Quantum bond vibrations in a C₃₀H₁₈ skeleton with seven six-membered rings

In a Su–Schrieffer–Heeger model without Coulomb terms, 30 π electrons in all, each of spin ½, move on 30 carbon atoms, bonded along 1–2–3–4–5–6–7–8–9–10–11–12–13–14–15–16–17–18–1, 4–17, 6–15, 7–12, 9–22–21–20–19–10, 20–26–25–24–23–21, 23–30–29–28–27–24. The one-electron matrix h has −t on each of the 36 bonds, and each t is the coordinate of its own untruncated oscillator, with the potential (t − 1)²/κ and the quantum ω. In units of an unstrained bond's hopping, κ = 0.5 and ω = 0.1. Enclose the ground energy E, counted from the free oscillators' zero-point energy.

Bounds are rounded outwards (lower ones down, upper ones up), and both terms of a bond's energy are rounded so as to lower it. The tables' gaps come from the printed numbers.

At t = 1, det(x + h) = x³⁰ − 36x²⁸ + 576x²⁶ − 5422x²⁴ + 33510x²² − 143713x²⁰ + 440682x¹⁸ − 980713x¹⁶ + 1590407x¹⁴ − 1869136x¹² + 1567370x¹⁰ − 911724x⁸ + 351242x⁶ − 83036x⁴ + 10520x² − 529. The occupied Hückel levels are −2.544, −2.426, −2.215, −1.976, −1.694, −1.547, −1.455, −1.353, −1.274, −1.115, −1.056, −0.872, −0.716, −0.477, −0.369, which before rounding give −42.180. A Lewis structure that doubles 1–18, 2–3, 4–17, 5–6, 7–8, 9–22, 10–19, 11–12, 13–14, 15–16, 20–21, 23–30, 24–27, 25–26, 28–29, at t = 1.5, gives E ≤ −15·2.5 = −37.5.

At any geometry the electrons' energy is at least −tr|X|, with X = h − μ, and tr|X| ≤ tr(A + XA⁻¹X)/2 for every matrix A > 0. That is quadratic in the t's, so H lies above a set of softened harmonic oscillators. For μ = 0 and a diagonal A, each atom adds −A/2. A bond gains −ct², with c the mean of 1/A on its two atoms, and its ground energy is −c/(1 − κc) + (ω/2)(√(1 − κc) − 1).
A = 2.1, as in McClelland's bound, gives E ≥ −30·1.05 − 36(0.625 + 0.0064) = −54.2304. Better, take A = 1.9 on the 18 atoms with two bonds and 2.3 on the twelve atoms with three bonds:
eight bonds of type 2–2: c = 10/19, 1 − κc = 14/19, energy −0.7143 − 0.0071
20 bonds of type 2–3: c = 210/437, 1 − κc = 332/437, energy −0.6326 − 0.0065
eight bonds of type 3–3: c = 10/23, 1 − κc = 18/23, energy −0.5556 − 0.0058
So E ≥ −(18·1.9 + 12·2.3)/2 − 8·0.7214 − 20·0.6391 − 8·0.5614 = −53.9444.

From above, relaxing the bonds to t = 1 + κp, with p the bond order, moves the levels to −3.25, −3.11, −2.85, −2.55, −2.21, −2.03, −1.90, −1.75, −1.66, −1.42, −1.38, −1.13, −0.98, −0.68, −0.54, at an elastic cost of 6.380. From the unrounded levels, that determinant gives E ≤ −48.533, and mixing in states with one phonon and one electron–hole pair gives E ≤ −48.621 (50 ms). The unrounded levels' HOMO–LUMO gap goes from 0.738 to 1.086. The tables give upper minus lower bound relative to the upper bound's gain over Hückel, here 6.441. The choice A = |X|, with μ at the Fermi level, makes the inequality exact at one geometry. At the relaxed one its diagonal is 1.76, 1.76, 1.70, 2.05, 1.64, 2.01, 2.01, 1.63, 2.05, 2.06, 1.61, 2.04, 1.70, 1.70, 2.04, 1.62, 2.06, 1.70, 1.61, 2.05, 2.01, 1.63, 2.01, 2.05, 1.71, 1.71, 1.71, 1.77, 1.76, 1.72. The first two rows are worked above, and each later bound is a separate certificate with a full matrix A.
A | E ≥ | gap
a number | −54.2304 | 87%
by number of bonds | −53.9444 | 83%
|X| with every t ≈ 1.29 | −48.984 | 5.6%
|X| at the relaxed geometry | −48.882 | 4.1%
optimized (10 ms) | −48.879 | 4.0%

At the relaxed geometry the comparison potential touches the true one and is convex, so for classical nuclei that geometry is the global minimum (to 10⁻⁶ in energy). The optimized A leaves frequencies of 0.72 to 0.88 times ω. Against the determinant it loses 0.346, 0.97% of that in the potential's minimum and 99.03% in zero-point energy, while the phonon admixture gains 0.088. Uncertified:
bonds | Hückel p | relaxed t | mean t in the lower bound
1–2 | 0.60 | 1.28 | 1.28
1–18, 2–3 | 0.73 | 1.37 | 1.37
3–4 | 0.55 | 1.27 | 1.27
4–5 | 0.58 | 1.29 | 1.28
4–17 | 0.50 | 1.26 | 1.25
5–6 | 0.65 | 1.34 | 1.33
6–7 | 0.43 | 1.20 | 1.20
6–15 | 0.50 | 1.25 | 1.25
7–8 | 0.66 | 1.34 | 1.34
7–12 | 0.49 | 1.24 | 1.24
8–9, 10–11 | 0.57 | 1.28 | 1.28
9–10 | 0.48 | 1.24 | 1.24
9–22, 10–19, 16–17, 24–27 | 0.58 | 1.29 | 1.29
11–12, 15–16 | 0.64 | 1.33 | 1.33
12–13, 14–15 | 0.48 | 1.22 | 1.22
13–14 | 0.79 | 1.41 | 1.41
17–18 | 0.55 | 1.27 | 1.26
19–20 | 0.63 | 1.33 | 1.32
20–21 | 0.49 | 1.25 | 1.25
20–26, 24–25 | 0.49 | 1.23 | 1.23
21–22 | 0.65 | 1.33 | 1.33
21–23 | 0.45 | 1.21 | 1.21
23–24 | 0.55 | 1.28 | 1.28
23–30 | 0.60 | 1.30 | 1.30
25–26 | 0.78 | 1.41 | 1.40
27–28 | 0.70 | 1.35 | 1.35
28–29 | 0.63 | 1.31 | 1.31
29–30 | 0.69 | 1.35 | 1.35

one change | range of relaxed t | E ≥, relaxed A | E ≥, optimized A | E ≤ | gap
ω = 0.03 | as above | −48.639 | −48.638 | −48.561 | 1.2%
ω = 0.3 | as above | −49.579 | −49.550 | −48.769 | 12%
ω = 0.5 | as above | −50.275 | −50.199 | −48.893 | 19%
ω = 1 | as above | −52.016 | −51.746 | −49.136 | 38%
κ = 0.1 | 1.04 to 1.08 | −43.528 | −43.527 | −43.468 | 4.6%
κ = 0.2 | 1.08 to 1.16 | −44.871 | −44.870 | −44.756 | 4.4%
κ = 0.3 | 1.12 to 1.24 | −46.210 | −46.209 | −46.044 | 4.3%
κ = 1.2 | 1.42 to 2.04 | −58.206 | −58.196 | −57.676 | 3.4%
κ = 1.5 | 1.50 to 2.33 | −62.206 | −62.193 | −61.581 | 3.2%